Levels of a sum of two powers, bounded by its classical partition function

In the continuum in three dimensions, H = −∇² + V(r) (ħ = 1, mass ½), with V(r) = r + 0.2√r. Bound the lowest level E for ℓ = 0, 1, 2, 5, 6, 8 and 9, from integrals of the Boltzmann factor e^(−tV). Errors, in brackets, are relative to the kinetic energy.

Bounds are rounded outwards (lower ones down, upper ones up). Errors come from the printed numbers, unless stated otherwise.

Dividing out r^ℓ makes each of these levels a ground state in D = 3 + 2ℓ dimensions. There the classical partition function is Z = cJ/t^(D/2), with J = ∫r^(D−1) e^(−tV) dr and c = 2^(1−D)/Γ(D/2). Golden–Thompson gives e^(−tE) ≤ Z for every t (Symanzik's bound). One can instead bound the kinetic energy by the density's entropy (log-Sobolev), and then use Gibbs' variational principle. That raises the bound to E ≥ (D ln(e/2) − ln Z)/t, which is exact for an oscillator. For comparison, Hardy's inequality gives E ≥ min[V + 0.25(D − 2)²/r²]. From above, ψ = e^(−tV/2) has the energy ⟨V⟩ + 0.25t²⟨V′²⟩, where V′ = 0.1/√r + 1. Integrals are enclosed in interval arithmetic, and errors are measured from the middle of a validated node count's interval.

For ℓ = 0, D = 3, c = 1/(2√π) and 2.5797 < E < 2.5798, with a kinetic energy near 0.820.
- Hardy's inequality gives the minimum of V + 0.25/r², at r ≈ 0.77, so E ≥ 1.367 (148%).
- Symanzik, at t = 2.3: J ≈ 0.1004 and ln Z ≈ −4.813, so E ≥ 2.092 (59%).
- Log-Sobolev, at t = 1.9: J ≈ 0.18608, so tE is at least about 0.9206 + 3.9099, and E ≥ 2.542 (4.6%). Numerically, Gibbs' step causes 81% of the unrounded error.
- The trial state, at t = 1.7: ⟨V⟩ ≈ 1.8875 and ⟨V′²⟩ ≈ 1.18983, so E ≤ 2.748 (21%).

The log-Sobolev bound in the other sectors:
ℓ | c | t | J | ln Z | lower
1 | 1/(12√π) | 2.2 | 0.24644 | −6.4291 | 3.619 (3.0%)
2 | 1/(120√π) | 2.4 | 0.70990 | −8.7666 | 4.547 (2.2%)
5 | 1/(665280√π) | 2.9 | 140.32 | −15.9570 | 6.877 (1.3%)
6 | 1/(17297280√π) | 3.1 | 975.49 | −18.8410 | 7.562 (1.1%)
8 | 1/(17643225600√π) | 3.3 | 189830 | −23.3544 | 8.843 (0.87%)
9 | 1/(670442572800√π) | 3.4 | 3182500 | −25.6800 | 9.448 (0.77%)

The other two lower bounds, the trial state's upper bound, and the true level with its uncertified kinetic energy:
ℓ | Hardy | Symanzik | trial state | E between | ⟨T⟩
1 | 2.73 (79%) | 2.97 (59%) | 3.80 (12%) | 3.6544 and 3.6545 | 1.17
2 | 3.78 (54%) | 3.73 (58%) | 4.71 (8.9%) | 4.5795 and 4.5796 | 1.47
5 | 6.28 (28%) | 5.64 (57%) | 7.005 (4.5%) | 6.9051 and 6.9052 | 2.23
6 | 6.99 (24%) | 6.20 (56%) | 7.684 (3.9%) | 7.5889 and 7.5890 | 2.46
8 | 8.32 (19%) | 7.24 (57%) | 8.956 (3.1%) | 8.8679 and 8.8680 | 2.88
9 | 8.95 (17%) | 7.74 (56%) | 9.556 (2.7%) | 9.4717 and 9.4718 | 3.08

Hardy beats Symanzik for ℓ = 2, 5, 6, 8 and 9, but never beats log-Sobolev here.